Delsarte–Yudin bounds for 58 axes on ℝP² with the logarithmic repulsion −ln r

N = 58 undirected axes in ℝ³ act as classical particles. Two at an angle θ have the distance r = sin θ. The energy E sums −ln r over all 1653 pairs, and E₀ is its minimum.

Bounds are rounded outwards (lower ones down, upper ones up). Gaps come from the printed bounds, and shares of the gap are rounded so that they add up.

With t = cos²θ, a pair has f(t) = −½ ln(1 − t). The zonal polynomials of ℝP² are P₁ = (3t − 1)/2, P₂ = (35t² − 30t + 3)/8, P₃ = (231t³ − 315t² + 105t − 5)/16, P₄ = (6435t⁴ − 12012t³ + 6930t² − 1260t + 35)/128, P₅ = (46189t⁵ − 109395t⁴ + 90090t³ − 30030t² + 3465t − 63)/256, … By the addition theorem, each structure factor S_k = 1 + (1/29) Σ_pairs P_k(t) is a sum of squares. For h = Σ c_k P_k,
E = 1682 c₀ − 29 h(1) + Σ_pairs (f − h) + 29 Σ_(k≥1) c_k S_k,
so E₀ ≥ 1682 c₀ − 29 h(1) if h ≤ f and c₁, c₂, … ≥ 0.

Where should h touch f? The uniform moments are ⟨t^j⟩ = 1/3, 1/5, 1/7, 1/9, 1/11, 1/13, 1/15, 1/17, 1/19, … If S₁ to S_m vanished, a particle's 57 partners would have Σ t^j = 58⟨t^j⟩ − 1 = 55/3, 53/5, 51/7, 49/9, 47/11, 45/13, 43/15, 41/17, 39/19, … up to j = m. Rule m, the Gauss or Radau quadrature for these sums, puts w partners at each root t of a polynomial. As f's derivatives are nonnegative, its Hermite interpolant there is an h ≤ f. Each has c_k ≥ 0, and proves E₀ ≥ 29 Σ w f. The last column is the rule's own 1 + Σ w P_(m+1)(t), which no real configuration can make negative. All entries are calculated from the unrounded t and w.
m | polynomial | t (w) | f(t) | lower bound | S_(m+1)
1 | 171t − 55 | 0.322 (57) | 0.1940 | 320 | −21
2 | t(275t − 159) | 0 (25.29), 0.578 (31.71) | 0, 0.4316 | 396.8 | −17
3 | 455t² − 375t + 36 | 0.111 (37.06), 0.713 (19.94) | 0.05879, 0.6246 | 424.3 | −14
4 | t(756t² − 805t + 165) | 0 (16.12), 0.277 (27.15), 0.788 (13.72) | 0, 0.1622, 0.7750 | 436.15 | −12
5 | 9933t³ − 12915t² + 4095t − 185 | 0.054 (26.43), 0.415 (20.43), 0.831 (10.14) | 0.02775, 0.2681, 0.8894 | 441.60 | −9.9
6 | t(15873t³ − 24255t² + 10395t − 1085) | 0 (11.73), 0.154 (21.45), 0.517 (15.84), 0.857 (7.98) | 0, 0.08383, 0.3636, 0.9722 | 444.13 | −7.8
7 | 96525t⁴ − 168168t³ + 90090t² − 15120t + 385 | 0.031 (20.13), 0.253 (17.49), 0.587 (12.67), 0.871 (6.71) | 0.01564, 0.1461, 0.4417, 1.026 | 445.207 | −5.4
8 | t(133705t⁴ − 257400t³ + 162162t² − 36960t + 2205) | 0 (8.89), 0.091 (16.92), 0.329 (14.43), 0.627 (10.66), 0.878 (6.11) | 0, 0.04769, 0.1998, 0.4928, 1.052 | 445.565 | −1.6
9 | 600457t⁵ − 1203345t⁴ + 810810t³ − 210210t² + 17325t − 189 | 0.013 (13.36), 0.125 (14.31), 0.352 (13.16), 0.635 (10.17), 0.879 (6.01) | 0.006442, 0.06679, 0.2172, 0.5038, 1.056 | 445.605 | 6.9
At m = 10, the rule has a root outside (0, 1). Rule 9 has S₁₁ = 5.7, S₁₂ = −7.2, S₁₃ = 3.6, S₁₄ = −1.5, S₁₅ = 1.6.

For an explicit h of degree 4, round the nodes to 0, 0.3, 0.3, 0.8, 0.8 (doubled where h is tangent). Calculated unrounded and shown to 5 decimals, f's divided differences are
order 0: 0, 0.17834, 0.17834, 0.80472, 0.80472
order 1: 0.59446, 0.71429, 1.25276, 2.5
order 2: 0.39942, 1.07695, 2.49447
order 3: 0.84691, 2.83504
order 4: 2.48516
h = 0.59446t + 0.39942t(t − 0.3) + 0.84691t(t − 0.3)² + 2.48516t(t − 0.3)²(t − 0.8)
= 0.37192t + 1.30782t² − 2.63231t³ + 2.48516t⁴
= 0.28562 + 0.7459 P₁ + 0.31265 P₂ + 0.13899 P₃ + 0.04943 P₄.
Here f − h = t(t − 0.3)²(t − 0.8)² f⁽⁵⁾(ξ)/120 ≥ 0, h(1) = 1.53259 and E₀ ≥ 435.9.

Rule 9 violates S₁₂ ≥ 0. Linear programs go further, with h ≤ f proved in interval arithmetic.
degree | k > 9 held at S_k ≈ 0 | nearest shells t (w) with w ≥ 0.01, uncertified | lower bound | next S_k ≤ −0.002 (k ≤ 28) | seconds
12 | 12 | 0.366 (11.85), 0.637 (9.98), 0.879 (5.99) | 445.611 | S₁₃ = −5.3 | 0.08
13 | 12, 13 | 0.417 (6.47), 0.641 (9.55), 0.879 (5.96) | 445.617 | S₁₄ = −4.1 | 0.09
14 | 12, 13, 14 | 0.506 (3.7), 0.649 (8.52), 0.88 (5.93) | 445.624 | S₁₅ = −2.8 | 0.09
15 | 11, 12, 13, 14, 15 | 0.562 (4.64), 0.661 (6.72), 0.88 (5.9) | 445.629 | S₁₆ = −1.2 | 0.1
28 | 11, 12, 13, 14, 15, 16, 19, 22, 23, 24, 25, 28 | 0.582 (5.56), 0.669 (5.47), 0.88 (5.89) | 445.631 | – | 0.2

The best of 1000 numerical descents has, numerically, the point group C2h, 33 kinds of site and the Delaunay coordinations 5 (×6), 6 (×52), with t from 0 to 0.900. Its verified energy gives 445.631 ≤ E₀ ≤ 445.763. Random positions average 507.23, so the correlation energy (the amount that the upper bound saves) is 61.47. Relative to the correlation energy, the gap is 205% at degree 1, 80% at 2, 35% at 3, 16% at 4, 6.8% at 5, 2.7% at 6, 0.90% at 7, 0.32% at 8, 0.26% at 9, 0.25% at 12, 0.24% at 13, 0.23% at 14, 0.22% at 15 and 0.21% at 28.

Of the remaining gap of 0.132, Σ (f − h) supplies 44.5% (all shares are uncertified, and from unrounded values). Here the trial's pairs are assigned to the relaxed optimum's nearest shell in t, for the first 7 of 11:
r | partners, relaxed | partners, trial | share of gap
0.347 | 5.89 | 5.9 | 40.9%
0.575 | 5.47 | 5.79 | 3.3%
0.646 | 5.56 | 5.28 | 0.2%
0.773 | 0.93 | 2.52 | 0.1%
0.809 | 9.56 | 7.52 | under 0.1%
0.866 | 4.32 | 4.41 | under 0.1%
0.933 | 3.92 | 4.72 | under 0.1%
The S_k supply 55.5%, with 19.7% from those that the next table leaves out. Forbidding P_k at degree 28 adds the last column to the relative gap. A 0 means zero within the solvers' tolerance.
k | c_k | relaxed S_k | trial S_k | share of gap | loss
1 | 0.789 | 0 | 7.0×10⁻⁷ | under 0.1% | 614%
2 | 0.374 | 0 | 5.1×10⁻⁵ | 0.4% | 169%
7 | 0.0119 | 0 | 0.036 | 9.5% | 2.0%
8 | 0.00297 | 0 | 0.12 | 8.1% | 0.59%
9 | 0 | 0.060 | 0.81 | 0% | 0
10 | 0 | 8.4 | 6.5 | 0% | 0
11 | 0.000837 | 0 | 0.65 | 12.1% | 0.0041%
12 | 0.00135 | 0 | 0.19 | 5.7% | 0.021%

No slack term can exceed the gap, so a ground state has every r ≥ 0.18 (by interval bounds on the last f − h; the trial's least is 0.317) and S₁ ≤ 0.132/(29c₁) ≤ 0.0058.